BHe⁶⁺ at a bond length of 0.4: a two-sided bound from Temple's inequality, and the terms that raise the lower bound

An electron moves around two fixed nuclei on the z axis: A, of charge 5, at z = −0.2, and B, of charge 2, at z = 0.2. The boron nucleus is A, not B. The electron's distances are a from A and b from B. E is the ground-state energy. In atomic units, without the constant Coulomb energy between A and B,
  H = −∇²/2 + V, with V = −5/a − 2/b.
The task is to bound E from both sides, without a basis set. Proved bounds are rounded outwards at each step, starting from unrounded values. The window and the final percentages come from the printed energies, and a number after “at most” is rounded up.

The configurations are |a − b| ≤ 0.4 ≤ a + b. Let c = (a² + b² − 0.16)/(2ab), the cosine of the angle between the directions to A and B. The lowest state is unique and has no nodes, so it is a function of a and b. With Δ = ∇²,
  |∇a|² = 1, |∇b|² = 1, ∇a·∇b = c, Δa = 2/a, Δb = 2/b.

Let E₁ be the next level among states of this form, or the start of their continuum if there is none. On these states (H − E)(H − E₁) ≥ 0, as no level lies between. For a trial state with mean ⟨H⟩ < E₁ and variance σ² = ⟨H²⟩ − ⟨H⟩², that gives
  ⟨H⟩ − σ²/(E₁ − ⟨H⟩) ≤ E ≤ ⟨H⟩ (Temple's inequality).
E₁ may be replaced by a proved lower bound that is still above ⟨H⟩, but not by a variational estimate, which is too high. So first bound E₁ from below.

Give the nuclei shares κ₁ and κ₂ of the kinetic energy, with κ₁ + κ₂ = 1. The two parts are hydrogen-like, with levels −25/(2κ₁n²) and −2/(κ₂n²) for n ≥ 1. At the best split, these add up to −(5/n₁ + 2/n₂)²/2. By Weyl's inequality, n₁ = n₂ = 1 bounds the lowest level, and n₁ = 2, n₂ = 1 the second. This proves E₁ ≥ −10.125.

That argument ignores how much the two nuclei's lowest orbitals overlap. The Birman–Schwinger principle uses it. Let T = (k² − ∇²)/2. The eigenvalues of T⁻¹(1/a) are 1/(kn) for n ≥ 1, and the largest belongs to the Sturmian exp(−ka). So in the inner product ⟨f|T|g⟩,
  kT⁻¹(5/a + 2/b) ≤ 7/2 + (5Π₁ + 2Π₂)/2,
where Π₁ and Π₂ project on the two nuclei's Sturmians. Their overlap is O = (1 + w) exp(−w), with w = 0.4k, so the second largest eigenvalue of 5Π₁ + 2Π₂ is Λ = 3.5 − √(2.25 + 10O²). At most one level lies below −k²/2 if 7/2 + Λ/2 ≤ k. Iterate, working from unrounded values and rounding k up:
  k | O | Λ | 7/2 + Λ/2
  4.5 | 0.4628 | 1.4042 | 4.2021
  4.21 | 0.4982 | 1.3246 | 4.1623
  4.17 | 0.5032 | 1.3131 | 4.1565
  4.16 | 0.5045 | 1.3102 | 4.1551
The condition holds at k = 4.16, which proves E₁ ≥ −8.7.

The better of these is E₁ ≥ −8.7. Now take ψ = P exp(−S). For any function g,
  H(g exp(−S)) = (Wg + ∇S·∇g − Δg/2) exp(−S), with W = V + ΔS/2 − |∇S|²/2.
The variance is the mean square of Hψ/ψ − ⟨H⟩, the deviation of the local energy. Each round shows how much of it lies in a few regions, but chooses its term by scanning a fixed list of 19 terms for P and 3 for S, with S limited to three terms in all. A constant in a denominator is tried at two values, and the better is used. Terms are ranked by the lower bound that they give. The best term, one of the next four, the one with the lowest ⟨H⟩ and a few drawn at random are shortlisted and optimized more thoroughly, and the best of them is kept. A large variational calculation, which is no part of the proof, is done first to set the regions and the constants, to measure gains and to judge when to stop.
The tables below are only computed. Those of the shortlists use unrounded values, and leave out near-ties with the best. For each state that is kept, P is optimized again after S is rounded, and ⟨H⟩ and σ² are enclosed by quadrature with rigorous error bounds.

Start with S = 4.95a + 0.6b and P = 1. The local energy is
  W = −0.05/a − 1.4/b − 12.43125 − 2.97c,
so its mean and variance follow from those of its terms, which are shown rounded:
  term | mean | covariances with the terms so far
  1/a | 5.189 | 26.10
  1/b | 2.573 | 0.027, 2.486
  c | 0.3986 | −0.694, −0.4176, 0.2484
Then ⟨H⟩ ≈ −17.4767 and σ² ≤ 3.46. Temple's correction is at most 3.46/8.77 ≤ 0.395, which proves −17.872 ≤ E ≤ −17.476.

Round 1. Of four regions, which may overlap, those with the most variance are:
  region | probability | share of σ² | mean deviation there
  a < 0.1 | 9% | 6% | 0.4
  b < 0.2 | 4% | 81% | −4.9
  c < −0.5 | 8% | 24% | 0.8
With S = αa + βb, some shortlisted terms for P have these values of ∇S·∇g − Δg/2:
  g = (a − b)⁴: −4(a − b)³/a + 4(a − b)³/b + 12(a − b)²(c − 1) + 4α(1 − c)(a − b)³ + 4β(a − b)³(c − 1)
  g = 1/(2 + a + b): 1/(a(2 + a + b)²) + 1/(b(2 + a + b)²) − α(1 + c)/(2 + a + b)² − β(1 + c)/(2 + a + b)² − 2(1 + c)/(2 + a + b)³
  g = (a − b)²: −2(a − b)/a + 2(a − b)/b + 2(c − 1) + 2α(1 − c)(a − b) + 2β(a − b)(c − 1)
  g = b²: −3 + 2βb + 2αbc
  g = 1/(0.2 + b)²: 2/(b(0.2 + b)³) − 2β/(0.2 + b)³ − 2αc/(0.2 + b)³ − 3/(0.2 + b)⁴
With all the parameters optimized again for each shortlisted term:
  term | its coefficient | ⟨H⟩ | σ² | lower bound
  (a − b)⁴ in P | 1.9 | −17.53063 | 1.97 | −17.754
  1/(2 + a + b) in P | no gain (meaning under about 1% of what is left to gain)
  (a − b)² in P | 0.94 | −17.55102 | 0.309 | −17.5859
  b² in P | 2.9 | −17.45740 | 1.85 | −17.669
  1/(0.2 + b)² in P | 0.012 | −17.46183 | 1.98 | −17.688
Keep (a − b)² in P. Rounded, S = 4.4a + 1.12b and P = 1 + 0.93(a − b)².
Then ⟨H⟩ ≈ −17.55105 and σ² ≤ 0.309. Temple's correction is at most 0.309/8.85 ≤ 0.0350, which proves −17.5861 ≤ E ≤ −17.5510.

Round 2. Of four regions, which may overlap, those with the most variance are:
  region | probability | share of σ² | mean deviation there
  b < 0.2 | 6% | 45% | 0.6
  a > 0.5 | 12% | 15% | 0.49
  c < −0.5 | 8% | 22% | 0.34
With S = αa + βb, some shortlisted terms for P have these values of ∇S·∇g − Δg/2:
  g = b(a − b)²: −a²/b + 6a + 2b²/a − 9b − 2ac + 4bc + 2αab − 2αb² + βa² − 4βab + 3βb² + αa²c − 4αabc + 3αb²c + 2βabc − 2βb²c
  g = 1/(0.2 + a): 1/(a(0.2 + a)²) − α/(0.2 + a)² − βc/(0.2 + a)² − 1/(0.2 + a)³
  g = (a − b)³: −3(a − b)²/a + 3(a − b)²/b + 6(a − b)(c − 1) + 3α(1 − c)(a − b)² + 3β(a − b)²(c − 1)
  g = a(a − b)²: 2a²/b − 9a − b²/a + 6b + 4ac − 2bc + 3αa² − 4αab + αb² − 2βa² + 2βab − 2αa²c + 2αabc + 3βa²c − 4βabc + βb²c
With all the parameters optimized again for each shortlisted term:
  term | its coefficient | ⟨H⟩ | σ² | lower bound
  b(a − b)² in P | −0.79 | −17.55150 | 0.175 | −17.5712
  1/(0.2 + a) in P | −0.0097 | −17.55616 | 0.212 | −17.5801
  (a − b)³ in P | 0.51 | −17.55442 | 0.114 | −17.5673
  a(a − b)² in P | 0.83 | −17.55407 | 0.149 | −17.5709
Keep (a − b)³ in P, although 1/(0.2 + a) in P gives a lower ⟨H⟩. Rounded, S = 4.49a + 1.03b and P = 1 + 1.03(a − b)² + 0.5(a − b)³.
Then ⟨H⟩ ≈ −17.55445 and σ² ≤ 0.114. Temple's correction is at most 0.114/8.85 ≤ 0.0129, which proves −17.5674 ≤ E ≤ −17.5544.

Round 3. Of four regions, which may overlap, those with the most variance are:
  region | probability | share of σ² | mean deviation there
  a < 0.1 | 8% | 14% | −0.01
  b < 0.2 | 6% | 16% | 0.13
  a > 0.5 | 12% | 33% | 0.47
With S = αa + βb, some shortlisted terms for P have these values of ∇S·∇g − Δg/2:
  g = (a + b)³: −3(a + b)²/a − 3(a + b)²/b − 6(1 + c)(a + b) + 3α(1 + c)(a + b)² + 3β(1 + c)(a + b)²
  g = 1/(1 + b): 1/(b(1 + b)²) − β/(1 + b)² − αc/(1 + b)² − 1/(1 + b)³
  g = 1/(0.3 + a + b): 1/(a(0.3 + a + b)²) + 1/(b(0.3 + a + b)²) − α(1 + c)/(0.3 + a + b)² − β(1 + c)/(0.3 + a + b)² − 2(1 + c)/(0.3 + a + b)³
  g = 1/(a + b): 1/(a(a + b)²) + 1/(b(a + b)²) − α(1 + c)/(a + b)² − β(1 + c)/(a + b)² − 2(1 + c)/(a + b)³
With all the parameters optimized again for each shortlisted term:
  term | its coefficient | ⟨H⟩ | σ² | lower bound
  (a + b)³ in P | −0.025 | −17.55770 | 0.0605 | −17.5645
  1/(1 + b) in P | −0.30 | −17.55517 | 0.0869 | −17.5650
  b² in P | −0.21 | −17.55584 | 0.0761 | −17.5644
  1/(0.3 + a + b) in P | −0.062 | −17.55850 | 0.0330 | −17.5622
  1/(a + b) in P | −0.017 | −17.55814 | 0.0406 | −17.5627
  (a − b)² in S | −0.83 | −17.55433 | 0.0917 | −17.5647
Keep 1/(0.3 + a + b) in P. Rounded, S = 4.59a + 1.13b and P = 1 + 0.94(a − b)² + 0.46(a − b)³ − 0.064/(0.3 + a + b).
Then ⟨H⟩ ≈ −17.558537 and σ² ≤ 0.0330. Temple's correction is at most 0.0330/8.85 ≤ 0.00373, which proves −17.56227 ≤ E ≤ −17.55853.

Round 4. Of four regions, which may overlap, those with the most variance are:
  region | probability | share of σ² | mean deviation there
  a < 0.1 | 8% | 16% | 0.07
  b < 0.2 | 6% | 52% | 0.20
  c < −0.5 | 8% | 27% | −0.05
With S = αa + βb, some shortlisted terms for P have these values of ∇S·∇g − Δg/2:
  g = (a − b)⁶: −6(a − b)⁵/a + 6(a − b)⁵/b + 30(a − b)⁴(c − 1) + 6α(1 − c)(a − b)⁵ + 6β(a − b)⁵(c − 1)
  g = ab: −a/b − b/a − c + αb + βa + αac + βbc
  g = a²: −3 + 2αa + 2βac
With all the parameters optimized again for each shortlisted term:
  term | its coefficient | ⟨H⟩ | σ² | lower bound
  1/(2 + a + b) in P | −0.50 | −17.558573 | 0.0313 | −17.56211
  (a − b)⁶ in P | 1.5 | −17.558639 | 0.0104 | −17.55982
  ab in P | −0.094 | −17.558644 | 0.0305 | −17.56208
  a² in P | −0.068 | −17.558605 | 0.0304 | −17.56204
  (a − b)⁴ in S | −0.44 | −17.558665 | 0.00508 | −17.55924
  (a − b)² in S | −0.79 | −17.558663 | 0.00596 | −17.55934
Keep (a − b)⁴ in S. Rounded, S = 4.61a + 1.105b − 0.44(a − b)⁴ and P = 1 + 0.865(a − b)² + 0.58(a − b)³ − 0.064/(0.3 + a + b).
Then ⟨H⟩ ≈ −17.5586571 and σ² ≤ 0.00521. Temple's correction is at most 0.00521/8.85 ≤ 5.89×10⁻⁴, which proves −17.559247 ≤ E ≤ −17.558657.

Round 5. Of four regions, which may overlap, those with the most variance are:
  region | probability | share of σ² | mean deviation there
  b < 0.2 | 6% | 15% | −0.02
  a > 0.5 | 11% | 41% | 0.08
  c < −0.5 | 8% | 19% | −0.07
With S = αa + βb + γ(a − b)⁴, some shortlisted terms for P have these values of ∇S·∇g − Δg/2:
  g = 1/(0.5 + a): 1/(a(0.5 + a)²) − α/(0.5 + a)² + 4γ(a − b)³(c − 1)/(0.5 + a)² − βc/(0.5 + a)² − 1/(0.5 + a)³
  g = ab: −a/b − b/a − c + αb + βa + 4γa(a − b)³(c − 1) + 4γb(1 − c)(a − b)³ + αac + βbc
  g = b: −1/b + β + 4γ(a − b)³(c − 1) + αc
  g = a²: −3 + 2αa + 8γa(1 − c)(a − b)³ + 2βac
  g = a: −1/a + α + 4γ(1 − c)(a − b)³ + βc
With all the parameters optimized again for each shortlisted term:
  term | its coefficient | ⟨H⟩ | σ² | lower bound
  1/(0.5 + a) in P | −0.012 | −17.5586687 | 0.00443 | −17.559168
  ab in P | −0.11 | −17.5588170 | 0.00189 | −17.559030
  b in P | −0.26 | −17.5587653 | 0.00285 | −17.559087
  a² in P | −0.062 | −17.5586716 | 0.00370 | −17.559090
  a in P | −0.21 | −17.5587504 | 0.00319 | −17.559110
Keep ab in P. Rounded, S = 4.554a + 1.05b − 0.44(a − b)⁴ and P = 1 + 0.854(a − b)² + 0.59(a − b)³ − 0.047/(0.3 + a + b) − 0.114ab.
Then ⟨H⟩ ≈ −17.5588153 and σ² ≤ 0.00192. Temple's correction is at most 0.00192/8.85 ≤ 2.17×10⁻⁴, which proves −17.559033 ≤ E ≤ −17.558815.

Round 6. Of four regions, which may overlap, those with the most variance are:
  region | probability | share of σ² | mean deviation there
  b < 0.2 | 6% | 30% | 0.007
  a > 0.5 | 11% | 17% | −0.014
  c < −0.5 | 8% | 24% | −0.017
With S = αa + βb + γ(a − b)⁴, some shortlisted terms for P have these values of ∇S·∇g − Δg/2:
  g = 1/(0.2 + b)³: 3/(b(0.2 + b)⁴) − 3β/(0.2 + b)⁴ + 12γ(1 − c)(a − b)³/(0.2 + b)⁴ − 3αc/(0.2 + b)⁴ − 6/(0.2 + b)⁵
  g = b²: −3 + 2βb + 8γb(a − b)³(c − 1) + 2αbc
  g = (a − b)⁶: −6(a − b)⁵/a + 6(a − b)⁵/b + 30(a − b)⁴(c − 1) + 6α(1 − c)(a − b)⁵ + 6β(a − b)⁵(c − 1) + 48γ(1 − c)(a − b)⁸
  g = (a + b)³: −3(a + b)²/a − 3(a + b)²/b − 6(1 + c)(a + b) + 3α(1 + c)(a + b)² + 3β(1 + c)(a + b)²
With all the parameters optimized again for each shortlisted term:
  term | its coefficient | ⟨H⟩ | σ² | lower bound
  1/(0.2 + b)³ in P | 0.0000083 | −17.5588165 | 0.00187 | −17.559027
  b² in P | 0.018 | −17.5588116 | 0.00189 | −17.559024
  a(a − b)² in P | 0.066 | −17.5588240 | 0.00164 | −17.559009
  (a − b)⁶ in P | −0.88 | −17.5588208 | 0.00112 | −17.558947
  b(a − b)² in P | 0.066 | −17.5588240 | 0.00164 | −17.559009
  (a + b)³ in P | 0.010 | −17.5588311 | 0.00151 | −17.559002
Keep (a − b)⁶ in P, although (a + b)³ in P gives a lower ⟨H⟩. Rounded, S = 4.554a + 1.05b − 0.66(a − b)⁴ and P = 1 + 0.84(a − b)² + 0.59(a − b)³ − 0.047/(0.3 + a + b) − 0.113ab − 0.89(a − b)⁶.
Then ⟨H⟩ ≈ −17.5588203 and σ² ≤ 0.00116. Temple's correction is at most 0.00116/8.85 ≤ 1.32×10⁻⁴, which proves −17.558953 ≤ E ≤ −17.558820.

Round 7. Of four regions, which may overlap, those with the most variance are:
  region | probability | share of σ² | mean deviation there
  b < 0.2 | 6% | 43% | −0.003
  a > 0.5 | 11% | 25% | −0.010
  c < −0.5 | 8% | 24% | −0.023
With S = αa + βb + γ(a − b)⁴, some shortlisted terms for P have these values of ∇S·∇g − Δg/2:
  g = (a − b)⁴: −4(a − b)³/a + 4(a − b)³/b + 12(a − b)²(c − 1) + 4α(1 − c)(a − b)³ + 4β(a − b)³(c − 1) + 32γ(1 − c)(a − b)⁶
  g = 1/(0.2 + a): 1/(a(0.2 + a)²) − α/(0.2 + a)² + 4γ(a − b)³(c − 1)/(0.2 + a)² − βc/(0.2 + a)² − 1/(0.2 + a)³
With all the parameters optimized again for each shortlisted term:
  term | its coefficient | ⟨H⟩ | σ² | lower bound
  (a − b)⁴ in P | −1.4 | −17.5588264 | 5.93×10⁻⁴ | −17.558893
  1/(0.2 + a) in P | −0.00062 | −17.5588246 | 9.62×10⁻⁴ | −17.558933
  b in P | −0.098 | −17.5588252 | 9.14×10⁻⁴ | −17.558928
  (a + b)³ in P | 0.010 | −17.5588344 | 7.62×10⁻⁴ | −17.558920
Keep (a − b)⁴ in P, although (a + b)³ in P gives a lower ⟨H⟩. Rounded, S = 4.554a + 1.05b − 2(a − b)⁴ and P = 1 + 0.846(a − b)² + 0.56(a − b)³ − 0.046/(0.3 + a + b) − 0.11ab − 1.01(a − b)⁶ − 1.42(a − b)⁴.
Then ⟨H⟩ ≈ −17.55882805 and σ² ≤ 5.87×10⁻⁴. Temple's correction is at most 5.87×10⁻⁴/8.85 ≤ 6.64×10⁻⁵, which proves −17.5588945 ≤ E ≤ −17.5588280.
Only seven rounds were planned, so stop here.

The window is 6.7×10⁻⁵ wide, at most 3.8×10⁻⁶ of the binding energy below the continuum at 0. The large variational calculation gives E ≈ −17.5588435 and E₁ ≤ −6.9 (computed). So 77% of the window lies below E, and a better bound on E₁ could cut Temple's correction by at most 17%.